Choosing N-representability conditions beyond P, Q and G: 11 electrons in 8 orbitals of NC···F···OCH₃ with F 1.56 Å from C2 and 1.92 Å from O

The reacting complex NC···F···OCH₃, with F 1.56 Å from C2 and 1.92 Å from O, in a straight line. Its heavy atoms lie in the xy plane. Bond lengths in Å: C2–N 1.14. We keep 11 electrons in 8 atom-centred combinations of ROHF/6-31G* orbitals of the doublet, and freeze the other 28. They are 1 = sp(F→C2), 2 = sp(C2→F), 3 = p(F), 4 = sp(N), 5 = pz(C2), 6 = pz(N), 7 = pz(O), 8 = p(O).

H = Σ h_pq E_pq + ½ Σ (pq|rs)(E_pq E_rs − δ_qr E_ps), where E_pq = a_p†a_q + b_p†b_q, and a and b annihilate up and down electrons. Our bounds are for this finite model, defined by these rounded integrals, with h_pq = h_qp, (pq|rs) = (qp|rs) = (rs|pq) and all others zero. All energies are in millihartree.
h11 = −4879, h22 = −3899, h33 = −4540, h44 = −3475, h55 = −3425, h66 = −3393, h77 = −3390, h88 = −3435, h12 = −262, h13 = −3, h14 = 7, h18 = 48, h23 = −2, h24 = 12, h28 = 10, h38 = 1, h48 = 2, h56 = −129, h57 = 4
(11|11) = 1080, (11|22) = 494, (11|33) = 867, (11|44) = 186, (11|55) = 354, (11|66) = 212, (11|77) = 254, (11|88) = 272, (22|22) = 771, (22|33) = 414, (22|44) = 278, (22|55) = 601, (22|66) = 324, (22|77) = 172, (22|88) = 176, (33|33) = 900, (33|44) = 175, (33|55) = 314, (33|66) = 199, (33|77) = 257, (33|88) = 275, (44|44) = 774, (44|55) = 328, (44|66) = 665, (44|77) = 106, (44|88) = 107, (55|55) = 643, (55|66) = 389, (55|77) = 149, (55|88) = 152, (66|66) = 751, (66|77) = 114, (66|88) = 115, (77|77) = 775, (77|88) = 705, (88|88) = 790
(12|12) = 14, (13|13) = 63, (15|15) = 1, (16|16) = 1, (18|18) = 2, (23|23) = 6, (24|24) = 2, (25|25) = 71, (26|26) = 4, (28|28) = 1, (35|35) = 1, (38|38) = 2, (45|45) = 4, (46|46) = 94, (56|56) = 8, (78|78) = 39
(11|12) = −24, (11|14) = −10, (11|18) = 10, (11|24) = 14, (11|28) = −3, (11|38) = 1, (11|56) = −14, (11|67) = −1, (22|12) = 25, (22|13) = 1, (22|14) = −3, (22|18) = 2, (22|23) = 1, (22|24) = 22, (22|28) = 2, (22|38) = 1, (22|56) = −17, (33|12) = −27, (33|14) = −8, (33|18) = 8, (33|24) = 10, (33|28) = −3, (33|38) = 1, (33|56) = −12, (44|12) = 1, (44|24) = −7, (44|28) = 2, (44|56) = −19, (44|67) = −1, (55|12) = 6, (55|14) = −3, (55|18) = 1, (55|24) = 11, (55|28) = 3, (55|56) = −1, (55|57) = 1, (66|14) = −1, (66|24) = −6, (66|28) = 2, (66|56) = −7, (66|57) = 1, (66|67) = −1, (77|12) = −9, (77|14) = −2, (77|18) = 6, (77|24) = 3, (77|28) = −9, (77|38) = 1, (77|48) = −1, (77|56) = −2, (88|12) = −10, (88|14) = −2, (88|18) = 7, (88|24) = 3, (88|28) = −10, (88|38) = 1, (88|48) = −1, (88|56) = −3
(12|14) = 1, (12|18) = −1, (12|24) = 1, (12|28) = 1, (12|56) = −1, (13|23) = 1, (13|34) = −1, (13|38) = −3, (15|46) = 1, (16|25) = 1, (23|38) = −1, (25|26) = −11, (25|45) = −6, (25|46) = 5, (25|58) = 1, (26|45) = 2, (26|46) = −10, (27|78) = −1, (45|46) = −12, (46|68) = −1

How cheaply can we bound the energy E of the lowest doublet to within 1? The variational 2-RDM (two-electron reduced density matrix) lower bound, or bootstrap, is a semidefinite program. Its unknowns are the one- and two-body moments (expectation values), and it minimizes ⟨H⟩ under conditions that the true state meets. The moments that it finds, the minimizer, need not be those of any state. They can be taken real, and averaged over spin rotations and the changes of orbitals' signs that leave H unchanged. For an open shell, averaging over rotations makes the program smaller but the bound weaker. We start with the sum rules ⟨N⟩ = 11, ⟨E_pq N⟩ = 11⟨E_pq⟩ and ⟨S²⟩ = ¾, and with ⟨O†O⟩ ≥ 0 for every O that removes two electrons (the P condition), adds two (Q) or moves one (G). At each step we try further conditions, going on to larger ones, up to a limit, if none gains much. We shortlist them by their results, and from that list keep the cheapest that meets the target, or else the cheapest that gains at least two thirds as much as the best.

For orbital 1, say, α1 = a1†a1, β1 = b1†b1, α1′ = 1 − α1, n1 = E11, m1 = 2 − n1, q1 = n1 − 1, S1 is its spin, and z1 and s1 project on zero and single occupation. A configuration lists the number of electrons in each orbital. The upper bound comes from a truncated configuration-interaction (CI) trial state, here multireference CISD (up to two electrons moved from 11221121 or 20221121), at −25192.67. Its main configurations, with their weights rounded down, are 11221121 38.5%, 20221121 19.1%, 11220221 11.6%, 11222021 8.0%, 02221121 5.2%, 20220221 5.1%. We build several such states with the help of full CI, which is affordable here, and pick one with a small error. Full CI also guides the search, by showing how much is left to gain. Numbers are computed in floating point unless they are called proved. Proved bounds are rounded outwards. Unproved energies and gains can be off by 1 in their last digit, as we round them so that they add up. Working uses the printed numbers, an expectation value given without working uses the unrounded moments, and a 0 may be a small number rounded.

Step 1. P, Q and G give −25197.87, which leaves a gap of 5.20. We show a few of the moments, rounded, in units of 10⁻⁴. We mostly pick ones that differ a lot from the trial state's, or that a test below depends on.
moment | meaning | trial state | minimizer
q5 | excess electrons in pz(C2) | −582 | −596
m4q6 | holes in sp(N) times excess electrons in pz(N) | 115 | 187
S1·S8 | spin correlation of sp(F→C2) and p(O) | −184 | −390
S5·S8 | spin correlation of pz(C2) and p(O) | 29 | 121
S6·S8 | spin correlation of pz(N) and p(O) | −28 | 95
E24 | an electron from sp(N) to sp(C2→F) | −1897 | −1995
E81 | an electron from sp(F→C2) to p(O) | −1144 | −1311
Against the trial state, the minimizer changes the terms of H that move no electrons by −3.0. Among the others, it saves most on moving an electron from sp(F→C2) to p(O) (−3.1), then an electron from sp(N) to sp(C2→F) (−1.3).

Erdahl's T1 condition is ⟨O†O + OO†⟩ ≥ 0 for any sum O of products of three annihilators. The three-body terms cancel. T2 is like T1, but for products of a creator followed by two annihilators. The negative eigenvalues of the whole T1 matrix, over spin orbitals, add up to −1714 in those units, with most weight on products of the orbitals 128 (20%), 568 (16%), 456 (6%) and 256 (5%). Those of T2 add up to −6555, led by 8†12 (5%), 8†56 (5%), 2†28 (3%) and 5†58 (3%).

To find the numbered tests, we scan thousands of simple inequalities at the minimizer, and pick a few that it breaks, favouring short ones with a large estimated gain.

(1) An odd number of electrons in p(O) leaves a net spin. With Y = q8 and T = 2 S5 + 2 S6 − S8, Y + 2Tz is odd, so its square is at least 1, and averaging over rotations gives 3Y² + 4T² ≥ 3.
⟨Y²⟩ = ⟨1 − s8⟩ = 10000 − 9817 = 183
⟨T²⟩ = ⟨3 s5 + 3 s6 + ¾ s8 + 8 S5·S6 − 4 S5·S8 − 4 S6·S8⟩ = 3(6579) + 3(6574) + ¾(9817) + 8(−4922) − 4(121) − 4(95) ≈ 6582
⟨3Y² + 4T² − 3⟩ = 3(183) + 4(6582) − 30000 = −3123, which is impossible. The trial state gives 575.

(2) X = m4 − q5 − q6, or 4 less the electrons in sp(N), pz(C2) and pz(N), takes integer values, so X² ≥ X.
⟨X⟩ = ⟨m4 − q5 − q6⟩ = 424 − (−596) − 612 = 408
⟨X²⟩ = ⟨2 + m4 + 2 z4 − s5 − s6 − 2 m4q5 − 2 m4q6 + 2 q5q6⟩ = 20000 + 424 + 2(23) − 6579 − 6574 − 2(−92) − 2(187) + 2(−3377) = 373
⟨½X(X − 1)⟩ = ½(373) − ½(408) = −17.5, which is impossible. The trial state gives 5.5.

T2′ extends T2 by letting each of its two squares add its own single annihilators, on any of the same orbitals, to O. Braces limit O to some orbitals. Three sets in braces give the orbitals for each of O's three factors. Doublet or quartet limits O to that spin. We can ask that a few orbitals have a positive reduced density matrix, with only the electron numbers and spins that the other orbitals can complete. Its higher moments are new unknowns, shared with any other condition on those orbitals.
A condition's cost is its number of Lagrange multipliers: one for an equation or inequality, and r(r + 1)/2 for each spin block with r rows, which makes 6304 for P, Q and G. Its least eigenvalue is that of its matrix at the current minimizer, in the moments' units, with a row for each distinct product of operators. Its gain is the rise in the bound when we add it and solve again. A density matrix has a row for each allowed state. Higher moments are chosen to make the least eigenvalue as large as possible, even where kept conditions share them.
To search for good orbitals for a type of condition, we estimate the gains of many choices, solve with up to three of the most promising, and list the best. Other candidates may just take the orbitals of a numbered test. In all we solve with 13 conditions, and list 8.
condition | cost | least eigenvalue | gain
(2) for every choice of orbitals | 56 | – | 0.11
quartet T2 on {1,2,5,6}†{2,6}{5,6} | 78 | −25 | 0.47
density matrix of {4,5,6} | 104 | −0.42 | 0.15
density matrix of {5,6,8} | 104 | −15 | 0.31
quartet T1 on {1,2,4,5,6,8} | 210 | −80 | 0.51
T2′ on {2,5,6,8}†{6}{2,5,6} | 442 | −139 | 0.58
T2 on {2,5,6,8}†{2,6}{5,6} | 484 | −149 | 0.80
T1 on {2,5}{2,6}{1,4,5,6,8} | 490 | −145 | 1.25
We keep T1 on {2,5}{2,6}{1,4,5,6,8}, and the gap falls to 3.95.

Step 2.
moment | meaning | trial state | minimizer
m4q6 | holes in sp(N) times excess electrons in pz(N) | 115 | 172
S1·S8 | spin correlation of sp(F→C2) and p(O) | −184 | −332
S2·S8 | spin correlation of sp(C2→F) and p(O) | 170 | 238
E81 | an electron from sp(F→C2) to p(O) | −1144 | −1304
E15E86 | electrons from pz(C2) to sp(F→C2) and from pz(N) to p(O) | 6 | 157

The negative eigenvalues of T1 add up to −1123, led by 128 (16%), 568 (9%), 456 (5%) and 125 (5%). Those of T2 add up to −5347, led by 8†56 (3%), 8†12 (3%), 2†28 (3%) and 1†18 (3%).

(3) This tests the amplitude for moving an electron from sp(N) to sp(C2→F) with the T1 operators u = a1a2a8, v = a2a5a6 and w = a1a4a8, writing (u,v) for ⟨u†v + vu†⟩.
(u,u) = ⟨α1α2α8 + α1′α2′α8′⟩ = ⟨¼ + ¼ q1q2 + ¼ q1q8 + ¼ q2q8 + ⅓ S1·S2 + ⅓ S1·S8 + ⅓ S2·S8⟩ = 69
(v,v) = ⟨α2α5α6 + α2′α5′α6′⟩ = ⟨¼ + ¼ q2q5 + ¼ q2q6 + ¼ q5q6 + ⅓ S2·S5 + ⅓ S2·S6 + ⅓ S5·S6⟩ = 13
(w,w) = ⟨α1α4α8 + α1′α4′α8′⟩ = ⟨¼ + ¼ q1 + ¼ q8 − ¼ q1m4 + ¼ q1q8 − ¼ m4q8 + ⅓ S1·S4 + ⅓ S1·S8 + ⅓ S4·S8⟩ = 2855
(u,v) = ⟨−a1†a8†a6a5⟩ = ⟨−⅙ E15E86 + ⅙ E85E16⟩ = −24
(u,w) = ⟨−a2†a4 + a2†a4α1 + a2†a4α8⟩ = ⟨−⅙ E24 + ⅙ E24q1 + ⅙ E24q8 − ⅙ E14E21 − ⅙ E84E28⟩ = −479
(v,w) = 0
For O = 6u + 4v + w, (O,O) = 36(69) + 16(13) + 2855 + 48(−24) + 12(−479) + 8(0) = −1353, which is impossible. The trial state gives 432. Mixing in 1353/1785 ≈ 76% of the trial state would repair it, so alone it can close at most that much of the gap.

(4) X = m4 + m7 − q5 − q6, or 6 less the electrons in sp(N), pz(C2), pz(N) and pz(O), takes integer values, so X² ≥ X.
⟨X⟩ = ⟨m4 + m7 − q5 − q6⟩ = 410 + 37 − (−581) − 616 = 412
⟨X²⟩ = ⟨2 + m4 + m7 + 2 z4 − s5 − s6 + 2 z7 − 2 m4q5 − 2 m4q6 + 2 m4m7 + 2 q5q6 − 2 q5m7 − 2 q6m7⟩ = 20000 + 410 + 37 + 2(22) − 6577 − 6568 + 2(2) − 2(−79) − 2(172) + 2(8) + 2(−3383) − 2(13) − 2(7) = 374
⟨½X(X − 1)⟩ = ½(374) − ½(412) = −19, which is impossible. The trial state gives 3.4. So alone it can close at most 19/22.4 ≈ 85% of the gap.

We solve with 24 conditions, and list 12. From a long list like this one we also drop some at random, but never the best of all.
condition | cost | least eigenvalue | gain
(4) alone | 1 | – | 0.05
(3) alone | 1 | – | 0.04
(3) with any coefficients | 6 | −26 | 0.05
quartet T1 on {1,2,4,5,6,7} | 210 | −3.8 | 0.07
T2′ on {1,2,4,8}†{5,6}{5,6} | 416 | −88 | 0.13
density matrices of {1,2,8}, {1,5,6}, {2,5,6} and {5,6,8} | 416 | −11 | 0.51
T2 on {2,5,6,8}†{2,6}{5,6} | 484 | −35 | 0.12
T1 on {5,6}{1,5,6}{2,4,5,6,8} | 520 | −74 | 0.20
T1 on {1,2,4,6,8} | 875 | −98 | 0.22
T1 on {1,8}{2,5,6,8}{1,2,4,5,6} | 1264 | −101 | 0.50
T1 on {1,2,4,5,6,8} | 2695 | −105 | 1.01
quartet T2 on {1,2,5,6,8}†{1,4,5,6,8}{2,4,5,6,8} | 2850 | −47 | 1.05
The last addition has cut the gain of T2 on {2,5,6,8}†{2,6}{5,6} from 0.80 to 0.12. We keep T1 on {1,2,4,5,6,8}, and the gap falls to 2.94.

Step 3.
moment | meaning | trial state | minimizer
S1·S8 | spin correlation of sp(F→C2) and p(O) | −184 | −330
S2·S8 | spin correlation of sp(C2→F) and p(O) | 170 | 246
S6·S8 | spin correlation of pz(N) and p(O) | −28 | 11
E24 | an electron from sp(N) to sp(C2→F) | −1897 | −1964
E81 | an electron from sp(F→C2) to p(O) | −1144 | −1266

The negative eigenvalues of T1 add up to −121, led by 456 (12%), 122 (7%), 568 (7%) and 112 (7%). Those of T2 add up to −2139, led by 6†56 (3%), 5†56 (3%), 1†12 (2%) and 4†36 (2%).

We solve with 7 conditions, and list 4.
condition | cost | least eigenvalue | gain
quartet T1 on {1,2,4,5,6,7,8} | 630 | −2.2 | 0.01
quartet T2 on {2,5,6,7}†{1,3,5,6}{2,3,5,6} | 820 | −7.5 | 0.13
T2 on {5,6,7}†{1,5,6}{2,4,5,6} | 2208 | −9.5 | 0.16
quartet T2 on {1,2,5,6,8}†{1,4,5,6,8}{2,4,5,6,8} | 2850 | −10 | 0.46
We keep quartet T2 on {1,2,5,6,8}†{1,4,5,6,8}{2,4,5,6,8}, and the gap falls to 2.48.

Step 4.
moment | meaning | trial state | minimizer
m7 | holes in pz(O) | 2 | 48
S1·S8 | spin correlation of sp(F→C2) and p(O) | −184 | −301
S2·S8 | spin correlation of sp(C2→F) and p(O) | 170 | 221
E24 | an electron from sp(N) to sp(C2→F) | −1897 | −1969
E81 | an electron from sp(F→C2) to p(O) | −1144 | −1258
Against the trial state, the minimizer changes the terms of H that move no electrons by +1.10. Among the others, it saves most on moving an electron from sp(F→C2) to p(O) (−2.12), then an electron from sp(N) to sp(C2→F) (−1.03), then a pair from p(F) to sp(F→C2) (−0.68).

The negative eigenvalues of T1 add up to −83, led by 122 (9%), 568 (9%), 556 (8%) and 128 (8%). Those of T2 add up to −1630, led by 6†56 (3%), 5†56 (3%), 4†12 (1%) and 7†56 (1%).

We solve with 12 conditions, and list 9.
condition | cost | least eigenvalue | gain
density matrix of {1,2,4,8} | 847 | −0.29 | 0.18
T2′ on {3,5,6,7}†{5,6}{3,5,6} | 898 | −5.4 | 0.01
quartet T1 | 1596 | −1.4 | 0.00
T2 on {5,6,7}†{1,5,6}{2,4,5,6} | 2208 | −3.3 | 0.05
T1 on {1,2,3,4,5,6,8} | 6958 | −6.2 | 0.21
quartet T2 on {1,2,4,5,6,8}†{1,3,4,5,6,8}{2,3,4,5,6,8} | 8001 | −10 | 0.22
all of T1 | 15792 | −6.6 | 0.35
T2′ on {2,4,5,6,8}†{1,4,5,8}{1,2,5,6,8} | 16513 | −19 | 0.71
T2 on {1,2,4,5,6}†{1,2,4,5,6,8}{1,2,4,5,6,8} | 19140 | −13 | 0.43
We keep T2′ on {2,4,5,6,8}†{1,4,5,8}{1,2,5,6,8}, and the gap falls to 1.77.

Step 5.
moment | meaning | trial state | minimizer
m7 | holes in pz(O) | 2 | 43
q8 | excess electrons in p(O) | −42 | −11
S1·S8 | spin correlation of sp(F→C2) and p(O) | −184 | −233
E24 | an electron from sp(N) to sp(C2→F) | −1897 | −1950
E81 | an electron from sp(F→C2) to p(O) | −1144 | −1217

The negative eigenvalues of T1 add up to −41, led by 122 (16%), 556 (12%), 112 (11%) and 566 (10%). Those of T2 add up to −489, led by 5†56 (5%), 6†56 (4%), 3†38 (3%) and 5†25 (2%).

condition | cost | least eigenvalue | gain
quartet T1 | 1596 | 0.34 | 0.00
quartet T2 on {1,2,4,5,6,8}†{1,3,4,5,6,7,8}{2,3,4,5,6,7,8} | 14196 | −4.7 | 0.11
all of T1 | 15792 | −6.0 | 0.20
T2 on {1,2,4,5,6,8}†{1,2,5}{1,2,5,6,7,8} | 15831 | −4.0 | 0.12
T2 on {1,2,4,5,6}†{1,2,4,5,6,8}{1,2,4,5,6,8} | 19140 | −4.0 | 0.12
We keep all of T1, and the gap falls to 1.57.

Step 6.
moment | meaning | trial state | minimizer
m7 | holes in pz(O) | 2 | 33
s8 | p(O) singly occupied | 9863 | 9825
S1·S8 | spin correlation of sp(F→C2) and p(O) | −184 | −224
E24 | an electron from sp(N) to sp(C2→F) | −1897 | −1952
E81 | an electron from sp(F→C2) to p(O) | −1144 | −1210

The whole T1 matrix has hardly any negative part. The negative eigenvalues of T2 add up to −366, led by 3†38 (5%), 5†56 (4%), 6†56 (3%) and 6†35 (2%).

condition | cost | least eigenvalue | gain
quartet T1 | 1596 | 2.1 | 0.00
quartet T2 | 25200 | −4.1 | 0.09
T2 on {1,2,3,4,5,6,8}†{1,2,5,6}{1,2,4,5,6,7,8} | 47341 | −4.7 | 0.15
We keep T2 on {1,2,3,4,5,6,8}†{1,2,5,6}{1,2,4,5,6,7,8}, and the gap falls to 1.42.

Step 7.
moment | meaning | trial state | minimizer
S1·S8 | spin correlation of sp(F→C2) and p(O) | −184 | −223
S5·S8 | spin correlation of pz(C2) and p(O) | 29 | 62
S6·S8 | spin correlation of pz(N) and p(O) | −28 | −53
E24 | an electron from sp(N) to sp(C2→F) | −1897 | −1951
E81 | an electron from sp(F→C2) to p(O) | −1144 | −1209
Against the trial state, the minimizer changes the terms of H that move no electrons by +1.22. Among the others, it saves most on moving an electron from sp(F→C2) to p(O) (−1.19), then an electron from sp(N) to sp(C2→F) (−0.81), then a pair from sp(N) to pz(N) (−0.49).

The negative eigenvalues of T2 add up to −130, led by 3†38 (13%), 5†56 (3%), 6†56 (3%) and 3†23 (2%).

condition | cost | least eigenvalue | gain
T2 on {3,4,5,6}†{2,3,4,8}{1,2,5,6,8} | 12786 | −1.2 | 0.00
quartet T2 | 25200 | −2.9 | 0.02
T2′ on {1,2,3,4,5,6,8}†{1,2,3,8}{1,2,3,4,5,6} | 49329 | −6.2 | 0.23
We keep T2′ on {1,2,3,4,5,6,8}†{1,2,3,8}{1,2,3,4,5,6}, and the gap falls to 1.19.

Step 8.
moment | meaning | trial state | minimizer
S1·S8 | spin correlation of sp(F→C2) and p(O) | −184 | −200
S5·S8 | spin correlation of pz(C2) and p(O) | 29 | 52
S6·S8 | spin correlation of pz(N) and p(O) | −28 | −48
E24 | an electron from sp(N) to sp(C2→F) | −1897 | −1948
E81 | an electron from sp(F→C2) to p(O) | −1144 | −1190

The negative eigenvalues of T2 add up to −28, led by 6†56 (6%), 5†56 (6%), 5†45 (4%) and 6†46 (3%).

condition | cost | least eigenvalue | gain
quartet T2 | 25200 | −0.29 | 0.00
T2 on {1,2,3,4,5,6}†{1,2,3,4,5,6,8}{1,2,3,4,5,6,8} | 51366 | −0.64 | 0.02
T2′ on {1,2,3,4,5,6}†{1,2,3,4,5,8}{1,2,3,4,5,6,8} | 53754 | −1.3 | 0.07
We keep T2′ on {1,2,3,4,5,6}†{1,2,3,4,5,8}{1,2,3,4,5,6,8}, and the gap falls to 1.12.

We stop here, as the bound is within 0.3 of the exact energy.

These eight additions cost 188764, and fall short of the target. Leaving out each addition in turn would lose 0.00, 0.00, 0.00, 0.00, 0.04, 0.01, 0.02 and 0.07. For comparison, P, Q and G would leave 2.56 with all of T1 at a cost of 15792, or 0.95 with all of T2′ at a cost of 164856.

For the member of the multiplet with Sz = S, which S₊ annihilates, instead of the average over rotations, P, Q and G alone would cost 18200 and leave an energy gap of 3.87.

For the conditions that we kept, the Lagrange multipliers write H as a constant plus terms with nonnegative expectation values (a sum-of-squares certificate, too long to print). Rounding them and the trial state, checking in exact arithmetic and rounding the result outwards proves −25193.79 ≤ E ≤ −25192.66.
Evaluating the certificate in the trial state shows where the remaining gap is, rounded so as to add up: 0.24 in Q, 0.08 in G, 0.03 in T2′ on {2,4,5,6,8}†{1,4,5,8}{1,2,5,6,8}, 0.23 in all of T1, 0.04 in T2 on {1,2,3,4,5,6,8}†{1,2,5,6}{1,2,4,5,6,7,8}, 0.11 in T2′ on {1,2,3,4,5,6,8}†{1,2,3,8}{1,2,3,4,5,6} and 0.39 in T2′ on {1,2,3,4,5,6}†{1,2,3,4,5,8}{1,2,3,4,5,6,8}. The other conditions have under 0.01 each. Full CI gives −25193.53, so 0.86 of the gap is the trial state's own error.